Two-electron density-matrix bounds for triplet AlB, (6e, 8o)

The bond length is set to 2.02 Å. H is the Coulomb Hamiltonian of 6 electrons in the 8 natural orbitals of a ³A₂ CASSCF/cc-pVDZ solution, with 6 inner orbitals (4 a₁, 1 b₁, 1 b₂) kept full. This finite model is defined by its integrals in double precision, and its lower bounds say nothing about the continuum.

Orbitals (C2v labels; main atomic weights):
1 (a₁): σ; Al 3s 43%, B 2s 41%
2 (a₁): mixed σ; Al 3s 35%, B 2s 33%, Al 3p 21%
3 (b₁), 4 (b₂): π; B 2p 62%, Al 3p 37%
5 (a₁): σ; B 2p 51%, Al 3p 33%
6 (b₁), 7 (b₂): π*; Al 3p 61%, B 2p 38%
8 (a₁): σ*; Al 3p 39%, B 2p 29%, Al 3s 16%

The determinant Φ with occupations |22110000⟩ and unpaired spins up lies at −266.4135 hartree. E is H's lowest triplet eigenvalue, in millihartree (mEh) from there, and −E will be called the correlation energy. How closely does each positivity condition bound E, and what does it forbid?

Energy bounds are rounded outwards (lower ones down, upper ones up). The gaps and percentages that follow come from the printed numbers, and are rounded down where marked ≥.

⟨H⟩ is linear in the one- and two-electron density matrices (the moments), so its minimum under conditions that every state obeys is a lower bound, here certified in interval arithmetic. The minimizing moments are called the optimum. With annihilators a, occupations n = a†a and their total N, ⟨B†B⟩ ≥ 0 for any linear combination B of monomials aa (D), a†a† (Q) or a†a (G). For aaa (T1) or a†aa (T2), the three-electron terms cancel in ⟨B†B + BB†⟩ ≥ 0. With S_z = S = 1, the sum rules are ⟨X(N↑ − 4)⟩ = ⟨X(N↓ − 2)⟩ = ⟨XS₊⟩ = 0 for X = 1 or a†a. They fix 6 ↑↑, 8 ↑↓ and 1 ↓↓ electron pairs, and 6, 24 and 15 hole pairs. The 876 distinct moments fill blocks of these sizes.
operators | A₁ | A₂ | B₁ | B₂
D, Q, ΔS_z = 0 | 24 | 8 | 16 | 16
D, Q, ΔS_z = ±1 | 8 | 4 | 8 | 8
G, ΔS_z = 0 | 48 | 16 | 32 | 32
G, ΔS_z = ±1 | 24 | 8 | 16 | 16
T1, ΔS_z = ±1/2 | 64 | 48 | 56 | 56
T1, ΔS_z = ±3/2 | 12 | 16 | 14 | 14
T2, ΔS_z = ±1/2 | 224 | 144 | 184 | 184
T2, ΔS_z = ±3/2 | 64 | 48 | 56 | 56

H couples Φ by V = 105 mEh to a function with occupations |20112000⟩ that lies Δ = 316 above it, so those two alone reach about Δ/2 − √(V² + Δ²/4) = −32. Full CI (384 ³A₂ functions) gives a state Ψ with the leading weights |22110000⟩ 0.839, |20112000⟩ 0.054, |21011100⟩ 0.019, |21101010⟩ 0.019, |11210100⟩ 0.0071, |11120010⟩ 0.0071 and occupations 1.956, 1.787, 0.973, 0.973, 0.178, 0.055, 0.055, 0.023. Another triplet lies only about 30 mEh higher, so an optimum may resemble a mixture of states more than Ψ. Ψ proves E ≤ −96.454 and is numerically exact, so a lower bound's gap to that is its own slack. Among cheaper upper bounds, CISD (85 functions) gives −86.8, CISDT (227 functions) gives −92.1 and CISDTQ (349 functions) gives −96.322, with excitations counted by orbital occupations.

In the ladder, Pauli caps each spin orbital at one electron. An eigenvalue is the least value of a condition's mean square over B with coefficients of norm 1, and the last column has those below −10⁻⁵ of the next two conditions, at each optimum.
conditions | E ≥ | gap | gap over −E | seconds | eigenvalues
D | −1466 | 1369.546 | 1420% | 0.5 | Q −1.9, G −6.2
D+Pauli | −1054 | 957.546 | 993% | 0.5 | Q −0.89, G −2.7
DQ | −595 | 498.546 | 517% | 0.6 | G −1.4, T1 −0.45
DG | −122.9 | 26.446 | 27% | 0.7 | Q −0.040, T1 −0.047
DQG | −118.5 | 22.046 | 23% | 0.9 | T1 −0.020, T2 −0.039
DQG+T1 | −110.96 | 14.506 | 15% | 1.5 | T2 −0.015
DQG+T2 | −98.033 | 1.579 | 1.6% | 9.9 | T1 −0.00042
DQG+T1+T2 | −98.030 | 1.576 | 1.6% | 10 | –

D alone lets orbital 2 [mixed σ] hold 2.69 electrons, and Pauli closes 30% of the D gap.

The D+Pauli optimum violates Q, for example on orbitals 1 [σ] and 2 [mixed σ]. Take B₁ = a†₂↑a†₂↓ and B₂ = a†₁↑a†₁↓.
rounded mean of | Ψ | D+Pauli
B₁†B₁ = (1−n₂↑)(1−n₂↓) = 1 − n₂↑ − n₂↓ + n₂↑n₂↓ | 0.070 | 0.151
B₂†B₂ = (1−n₁↑)(1−n₁↓) = 1 − n₁↑ − n₁↓ + n₁↑n₁↓ | 0.007 | 0.089
B₁†B₂ = a₂↓a₂↑a†₁↑a†₁↓ = a†₁↑a†₁↓a₂↓a₂↑ | 0.014 | −0.960
In the last column the cross term's size exceeds the Cauchy–Schwarz limit √(0.151×0.089) = 0.116. For B = B₁ + B₂, ⟨B†B⟩ = 0.151 + 0.089 − 2×0.960 = −1.680, against 0.105 in Ψ. In all, Q closes 48% of the D+Pauli gap. Imposing this 2×2 block alone gives E ≥ −1009, or 9.8% of the gain from Q. All of Q on these 2 orbitals gives E ≥ −974, or 17% of that gain.

The DQ optimum violates G, for example on orbitals 4 [π] and 7 [π*]. For B = a†₄↑a₇↑, B†B = (1−n₄↑)n₇↑ = n₇↑ − n₄↑n₇↑ has the mean 0.031 in Ψ, but −0.374 in that optimum. In all, G closes 96% of the DQ gap. Imposing this inequality alone gives E ≥ −592, or 0.6% of the gain from G. All of G on these 2 orbitals gives E ≥ −583, or 2.5% of that gain.

The DG optimum violates Q, for example on orbitals 3, 4 [π]. For B = a†₃↑a†₄↑, B†B = (1−n₃↑)(1−n₄↑) = 1 − n₃↑ − n₄↑ + n₃↑n₄↑ has the mean 0.011 in Ψ, but −0.011 in that optimum. In all, Q closes 17% of the DG gap. Imposing this inequality alone gains next to nothing. All of Q on these 2 orbitals gains next to nothing.

The DQG optimum violates T1, for example on orbitals 1 [σ], 3 [π] and 6 [π*]. For B = a₆↑a₃↑a₁↓ (braces are anticommutators), {B†, B} = n₁↓n₃↑n₆↑ + (1−n₁↓)(1−n₃↑)(1−n₆↑) = 1 − n₁↓ − n₃↑ − n₆↑ + n₁↓n₃↑ + n₁↓n₆↑ + n₃↑n₆↑ has the mean 0.008 in Ψ, but −0.009 in that optimum. In all, T1 closes 34% of the DQG gap. Imposing this inequality alone gains next to nothing. All of T1 on these 3 orbitals gains next to nothing.

The DQG optimum violates T2, for example on orbitals 1 [σ], 2 [mixed σ] and 5 [σ]. Take B₁ = a†₁↓a₅↓a₅↑ and B₂ = a†₁↓a₂↓a₂↑.
rounded mean of | Ψ | DQG
{B₁†, B₁} = (1−n₁↓)n₅↑n₅↓ + n₁↓(1−n₅↑)(1−n₅↓) = n₁↓ − n₁↓n₅↑ − n₁↓n₅↓ + n₅↑n₅↓ | 0.870 | 0.732
{B₂†, B₂} = (1−n₁↓)n₂↑n₂↓ + n₁↓(1−n₂↑)(1−n₂↓) | 0.079 | 0.055
{B₁†, B₂} = [(1−n₁↓) + n₁↓]a†₅↑a†₅↓a₂↓a₂↑ = a†₅↑a†₅↓a₂↓a₂↑ | −0.220 | −0.222
In the last column the cross term's size exceeds the Cauchy–Schwarz limit √(0.732×0.055) = 0.201. For B = B₁ + 3B₂, ⟨B†B + BB†⟩ = 0.732 + 9×0.055 − 6×0.222 = −0.105, against 0.261 in Ψ. In all, T2 closes 93% of the DQG gap. Imposing this 2×2 block alone gives E ≥ −118.3, or 1.0% of the gain from T2. All of T2 on these 3 orbitals gives E ≥ −117.7, or 3.9% of that gain.

The DQG+T1 optimum violates T2, for example on orbitals 1 [σ], 2 [mixed σ] and 8 [σ*]. Take B₁ = a†₁↑a₈↓a₂↓, B₂ = a†₂↑a₂↓a₁↓ and B₃ = a†₂↑a₈↓a₁↓.
rounded mean of | Ψ | DQG+T1
{B₁†, B₁} = (1−n₁↑)n₂↓n₈↓ + n₁↑(1−n₂↓)(1−n₈↓) = n₁↑ − n₁↑n₂↓ − n₁↑n₈↓ + n₂↓n₈↓ | 0.1073 | 0.1377
{B₂†, B₂} = n₁↓(1−n₂↑)n₂↓ + (1−n₁↓)n₂↑(1−n₂↓) | 0.0151 | 0.0059
{B₃†, B₃} = n₁↓(1−n₂↑)n₈↓ + (1−n₁↓)n₂↑(1−n₈↓) | 0.0073 | 0.0027
{B₁†, B₂} = [n₂↓ + (1−n₂↓)]a†₂↑a†₈↓a₁↓a₁↑ = a†₂↑a†₈↓a₁↓a₁↑ | −0.0008 | −0.0012
{B₁†, B₃} = −[n₈↓ + (1−n₈↓)]a†₂↑a†₂↓a₁↓a₁↑ = −a†₂↑a†₂↓a₁↓a₁↑ | −0.0142 | −0.0160
{B₂†, B₃} = [n₁↓(1−n₂↑) − (1−n₁↓)n₂↑]a†₂↓a₈↓ = (n₁↓ − n₂↑)a†₂↓a₈↓ | 0.0014 | −0.0040
For B = B₁ + 3B₂ + 6B₃, the last column gives ⟨B†B + BB†⟩ = 0.1377 + 9×0.0059 + 36×0.0027 − 6×0.0012 − 12×0.0160 − 36×0.0040 = −0.0552, against 0.3812 in Ψ. In all, T2 closes 89% of the DQG+T1 gap. Imposing this 3×3 block alone gains next to nothing. All of T2 on these 3 orbitals gives E ≥ −110.94, or 0.2% of the gain from T2.

The optima's moments, here and above, are uncertified. In this selection, n with no arrow counts both spins, and S is an orbital's spin.
rounded mean of | Ψ | DQG+T1+T2 | DQG+T1 | DQG | DQ
n₁ | 1.956 | 1.950 | 1.930 | 1.918 | 1.272
n₂ | 1.787 | 1.777 | 1.737 | 1.735 | 1.074
n₃, n₄ | 0.973 | 0.969 | 0.937 | 0.920 | 0.782
n₅ | 0.178 | 0.190 | 0.291 | 0.333 | 0.691
n₆, n₇ | 0.055 | 0.059 | 0.068 | 0.068 | 0.510
n₈ | 0.023 | 0.025 | 0.032 | 0.039 | 0.378
a†₅↑a†₅↓a₂↓a₂↑ | −0.220 | −0.220 | −0.216 | −0.222 | 0.047
a†₆↑a†₆↓a₂↓a₂↑ | −0.066 | −0.066 | −0.076 | −0.076 | −0.183
a†₈↑a†₈↓a₁↓a₁↑ | −0.042 | −0.045 | −0.065 | −0.078 | 0.041
S₃·S₄ | 0.231 | 0.229 | 0.200 | 0.180 | 0.075
S₂·S₅ | −0.017 | −0.015 | −0.003 | −0.004 | −0.003

So −98.030 ≤ E ≤ −96.454. CISD provably holds at least 86.8/118.5 ≥ 73.2% of the correlation energy by DQG, and 86.8/98.030 ≥ 88.5% by DQG+T1+T2.